The best shape of cluster for the attractive Hubbard model on the Shastry–Sutherland lattice at n = 7/8

Spin-½ electrons move on an infinite two-dimensional lattice with sites A, B, C and D in each cell. Each cell's bonds, with the far end's cell offset in brackets, are of two types:
  α (sides): A–B, A–C, B–D, C–D, B–A(1,0), D–C(1,0), C–A(0,1), D–B(0,1), with t = 1
  β (dimers): A–D, B–C(1,−1), with t = 2
Each site has five bonds.

  H = −Σ_bonds t T_ij + Σ_sites U d_i,

with T_ij = Σ_σ (c†_iσ c_jσ + h.c.), n_i = n_i↑ + n_i↓ and d_i = n_i↑ n_i↓. Here U = −6. There are n = 7/8 electrons per site, or 7/2 per cell, and e is the ground-state energy per site.

Which of these clusters of four sites gives the highest lower bound on e? Sites are named by position, so B10 is site B of cell (1,0).
  (a) A01 B01 A10 C10
  (b) A00 D00 A01 B01
  (c) A00 B00 D00 A10
  (d) A00 B00 D00 C10
  (e) A01 B01 D01 C10
  (f) A00 B00 C00 D00

Bounds are rounded outwards (lower ones down, upper ones up). Gaps come from the printed numbers.

Averaging a ground state over the lattice's symmetries keeps its energy and gives equivalent terms equal means. All sites are equivalent. So if a cluster operator h has the same total coefficient, for each type of term, as one cell of H − μ Σ n_i, then 4e − 3.5μ = ⟨h⟩, which is at least the lowest level λ of h over all sectors of particle number and Sᶻ. Each bound has its own best μ, and a cluster's means refer to a mixture of the lowest states of h with the right density. A cell has eight α bonds and two β bonds, so with the sites numbered as listed, equal weights are:
cluster | bonds | shape | weight of a bond (α, β) | of a site
(a) | α 12 34, β 24 | path | 4, 2 | 1
(b) | α 24 34, β 12 | path | 4, 2 | 1
(c) | α 12 23 24, β 13 | triangle, one dangling site | 8/3, 2 | 1
(d) | α 12 23 34, β 13 | triangle, one dangling site | 8/3, 2 | 1
(e) | α 12 23, β 13 24 | triangle, one dangling site | 4, 1 | 1
(f) | α 12 13 24 34, β 14 | two triangles | 2, 2 | 1

Upper bounds come from trial states. Uncorrelated sites, filled at random so as to minimize just the on-site terms, have energy −2.625. A BCS state (on-site pair amplitudes up to 0.30) gives e ≤ −3.8199. Separate strips holding 13/15 of the bonds, in matrix-product states of bond dimension 120, give e ≤ −3.9128. A gap is the distance from a lower bound to −3.9128, relative to the energy −2.625 + 3.9128 = 1.2878 gained over the uncorrelated sites.

Each bound is at its best μ. N lists the particle numbers in one optimal mixture, with uncertified probabilities.
cluster | equal weights | optimized weights | gap | N | seconds
(a) | −5.6081 | −5.5452 | 127% | 2 (0.25), 4 (0.75) | <0.1
(b) | −5.6081 | −5.4211 | 117% | 2 (0.237), 3 (0.026), 4 (0.737) | 0.1
(c) | −5.2437 | −4.9080 | 77% | 2 (0.156), 3 (0.188), 4 (0.656) | <0.1
(d) | −5.1589 | −4.7672 | 66% | 2 (0.178), 3 (0.145), 4 (0.677) | 0.1
(e) | −5.2451 | −4.7790 | 67% | 2 (0.16), 3 (0.18), 4 (0.66) | 0.1
(f) | −4.8129 | −4.5836 | 52% | 2 (0.25), 4 (0.75) | <0.1

Cluster (f) is best either way. Here a cluster with more bonds always gives the better optimized bound. Reweighting helps (e) most, by 0.4661.

The weights of (a), at μ = −5.17, round to
  h = −8(T_12 + T_34)/2 − 4 T_24 − 1.21(d_1 + d_3)/2 − 22.79(d_2 + d_4)/2 + 4.58(n_1 + n_3)/2 + 16.1(n_2 + n_4)/2.
With 0, 1, 2, … electrons the lowest levels are about 0.00, −0.93, −4.082, −3.77, −4.087, 0.49, 4.31, 12.16, 17.36. The proved minimum gives e ≥ [−4.0868 − 5.17 × 3.5]/4 ≥ −5.5455. A separate certificate, not shown, has less rounded coefficients, and its own minimum over all particle numbers gives −5.5452.

The weights of (d), at μ = −2.47, round to
  h = −1.48 T_12 − 3.61 T_23 − 2.91 T_34 − 4 T_13 − 3.21 d_1 − 1.4 d_2 − 19.8 d_3 + 0.41 d_4 + 0.33 n_1 − 0.37 n_2 + 9.38 n_3 + 0.54 n_4.
The levels are about 0.00, −4.02, −10.416, −10.422, −10.426, −10.21, −10.25, −6.31, −4.24. The proved minimum gives e ≥ [−10.4264 − 2.47 × 3.5]/4 ≥ −4.7679. A separate certificate with less rounded coefficients gives −4.7672.

For (f), at μ = −1.78, h is the sum over rows of the coefficient times the average of the operators.
operators | equal share | mean at equal shares (uncertified) | optimized coefficient, rounded
d_i, total −24:
  d_1, d_4 | 1/2 | 0.19 | −22.5
  d_2, d_3 | 1/2 | 0.41 | −1.5
n_i, total 7.12:
  n_1, n_4 | 1/2 | 0.74 | 6.57
  n_2, n_3 | 1/2 | 1.01 | 0.55
The terms that leave no choice add −8(T_12 + T_13 + T_24 + T_34)/4 − 4 T_14.
The levels are about 0.00, −4.25, −12.096, −11.89, −12.107, −11.68, −11.87, −10.54, −9.76. The proved minimum gives e ≥ [−12.1070 − 1.78 × 3.5]/4 ≥ −4.5843. A separate certificate with less rounded coefficients gives −4.5836. Equal weights let ⟨n_2⟩ exceed ⟨n_1⟩ by 0.27, and the optimum brings both to about 0.88.

The gap 0.6708 of (f) splits among the terms of H by the difference of their uncertified means:
term | coefficient per site | mean in the bound | in the best trial state | part of the gap
T_ij on α bonds | −2 | 0.7370 | 0.3882 | 0.698
T_ij on β bonds | −1 | 1.3419 | 1.3251 | 0.017
d_i | −6 | 0.2946 | 0.3019 | −0.044

Two shapes can share H, each adding its own λ. Pairing (f) with (a), (b), (c), (d) or (e) gains nothing at this precision.

Result: −4.5836 ≤ e ≤ −3.9128, a gap of 52%. The lower bound comes from the separate certificate for cluster (f). The best mean-field energy found, −3.8199, is too high by 0.0929 to 0.7637.

With U set to zero, the optimized bounds become (a) −4.1532, (b) −4.0532, (c) −3.3651, (d) −3.2710, (e) −3.2882 and (f) −3.0785, so the lead is unchanged.